Free energy of the spin-½ transverse-field Ising model on the body-centred cubic lattice with two types of bond at T = 4

The infinite body-centred cubic lattice has a site at each integer (x,y,z). Sites that differ by (1,0,0), (0,1,0) or (0,0,1) share a bond of type 1, and those that differ by (1,1,1) share a bond of type 2. Each site has Pauli matrices X, Y, Z, and H is the sum of −XᵢXⱼ over bonds of type 1, (1/2) XᵢXⱼ over bonds of type 2 and −3 Zᵢ over sites. Bound f = −T ln tr e^(−H/T) per site.

Bounds are rounded outwards (lower ones down, upper ones up). Gaps and their scale Δ come from the printed numbers, and Δ is rounded up.

Cover the lattice with copies of a tile of N sites. The product of their Gibbs states gives Nf ≤ −T ln tr e^(−H_tile/T) + ⟨cut bonds⟩ (Gibbs–Bogoliubov). For a lower bound, put bonds related by H's symmetries in one class, and divide each coupling in the tile by the share of its class that the tiles keep. H is then the mean of that tiling's symmetric images, and as f is concave in H, Nf is at least the scaled tile's free energy.

The tile 1 = (0,0,0), 2 = (0,0,1), repeated by (1,0,0), (0,1,0) and (0,0,2), has these levels.
even number of ↓: on ↑↑, ↓↓, [−6, −1; −1, 6] gives −√37, √37
odd number of ↓: on ↑↓, ↓↑, [0, −1; −1, 0] gives −1, 1
The trace is e^(1.52069) + e^(1/4) + e^(−1/4) + e^(−1.5207) ≈ 6.8568, and the cut bonds average zero, so f ≤ −3.8504. It lacks a class of bond, and so gives no lower bound.

The tile 1 = (0,0,−1), 2 = (0,0,0), 3 = (0,0,1), repeated by (1,0,0), (0,1,0) and (0,0,3), has these levels.
even number of ↓: on ↑↑↑, ↑↓↓, ↓↑↓, ↓↓↑, [−9, −1, 0, −1; −1, 3, −1, 0; 0, −1, 3, −1; −1, 0, −1, 3] gives −9.167, 1.676, 3, 4.490
odd number of ↓: on ↑↑↓, ↑↓↑, ↓↑↑, ↓↓↓, [−3, −1, 0, −1; −1, −3, −1, 0; 0, −1, −3, −1; −1, 0, −1, 9] gives −4.490, −3, −1.676, 9.167
With them unrounded, the trace is e^(2.29) + e^(1.12) + e^(3/4) + e^(0.42) + e^(−0.42) + … ≈ 18.158, so f ≤ −3.8654.

The tile 1 = (0,0,−1), 2 = (0,1,−1), 3 = (0,0,0), 4 = (0,1,0), repeated by (1,0,0), (0,2,0) and (0,0,2), has these levels.
even number of ↓: the characteristic polynomial has the factor E⁴ − 160E² + 1152, and the levels are −12.347, −2.749, 0 (×4), 2.749, 12.347
odd number of ↓: −2 − 2√10, −6 (×2), 2 − 2√10, −2 + 2√10, 6 (×2), 2 + 2√10
With them unrounded, the trace is e^(3.09) + e^(2.08) + 2e^(3/2) + e^(1.08) + e^(0.69) + … ≈ 49.277, so f ≤ −3.8974.

These are the bounds from the tiles found to keep the most squared coupling, with times that leave out that search.
N | bonds kept | f ≥ | f ≤ | time
2 | 1 of 8 | – | −3.8504 | <0.01 s
3 | 2 of 12 | – | −3.8654 | <0.01 s
4 | 4 of 16 | – | −3.8974 | <0.01 s
5 | 6 of 20 | −4.6434 | −3.9001 | 0.01 s
6 | 8 of 24 | −4.5591 | −3.9150 | 0.02 s
7 | 10 of 28 | −4.5173 | −3.9259 | 0.03 s
8 | 13 of 32 | −4.4585 | −3.9471 | 0.04 s
10 | 17 of 40 | −4.4343 | −3.9479 | 0.5 s

Now order the sites by z, then y, then x. Give each a shield, a few earlier sites, and let h be its bonds to earlier sites plus its field. By strong subadditivity, f is at least the mean over sites of ⟨h⟩ − T[S(site and shield) − S(shield)]. Each term alone is at least −T ln λmax(R), where R is e^(−h/T) traced over the site.
(0,0,0) has the earlier neighbours (−1,0,0), (0,−1,0), (0,0,−1), (−1,−1,−1), and R has eigenvalues 2.607 (×6), 2.745 (×6), 3.031 (×2), 3.482 (×2). Its shield then grows by (1,−1,0).
So −4 ln(3.482) gives f ≥ −5.00. The Markov entropy decomposition instead minimizes that mean over density matrices that agree wherever their images under H's symmetries overlap, with shields grown to k sites. Its gap to the best tiling's f ≤ −3.9479 is given relative to Δ = 1.67, the most that the best lower bound lets f lie below −T ln 2.
k | unknown averages | f ≥ | gap/Δ | time
4 | 89 | −4.7550 | 48% | 0.2 s
5 | 833 | −4.5094 | 34% | 9 s

These are some uncertified averages in the density matrices that attain those bounds, with a dash where none of them holds the sites.
average | k = 4 | k = 5
⟨XX⟩ on (0,0,0), (1,0,0) | 0.569 | 0.518
⟨XX⟩ on (0,0,0), (1,1,1) | −0.565 | −0.563
⟨Z⟩ on (0,0,0) | 0.411 | 0.461
⟨XX⟩ on (0,0,0), (1,−1,0) | 0.831 | 0.533
⟨XX⟩ on (−1,0,0), (−1,−1,−1) | −0.832 | −0.678
⟨XX⟩ on (−1,0,0), (1,−1,0) | – | 0.692
⟨XX⟩ on (0,0,−1), (1,−1,0) | – | 0.692
⟨XX⟩ on (−1,−1,−1), (1,−1,0) | – | −0.687

For comparison, the high-temperature series −T ln 2 − (49/8)T⁻¹ + (3073/192)T⁻³ is no bound. It is set beside the bounds on f here.
T | k = 4 ≥ | tiles ≤ | series
16 | −11.735 | −11.417 | −11.469
8 | −6.740 | −6.183 | −6.280
4 | −4.755 | −3.947 | −4.054
2 | −4.214 | −3.258 | −2.448
1 | −4.155 | −3.145 | 9.187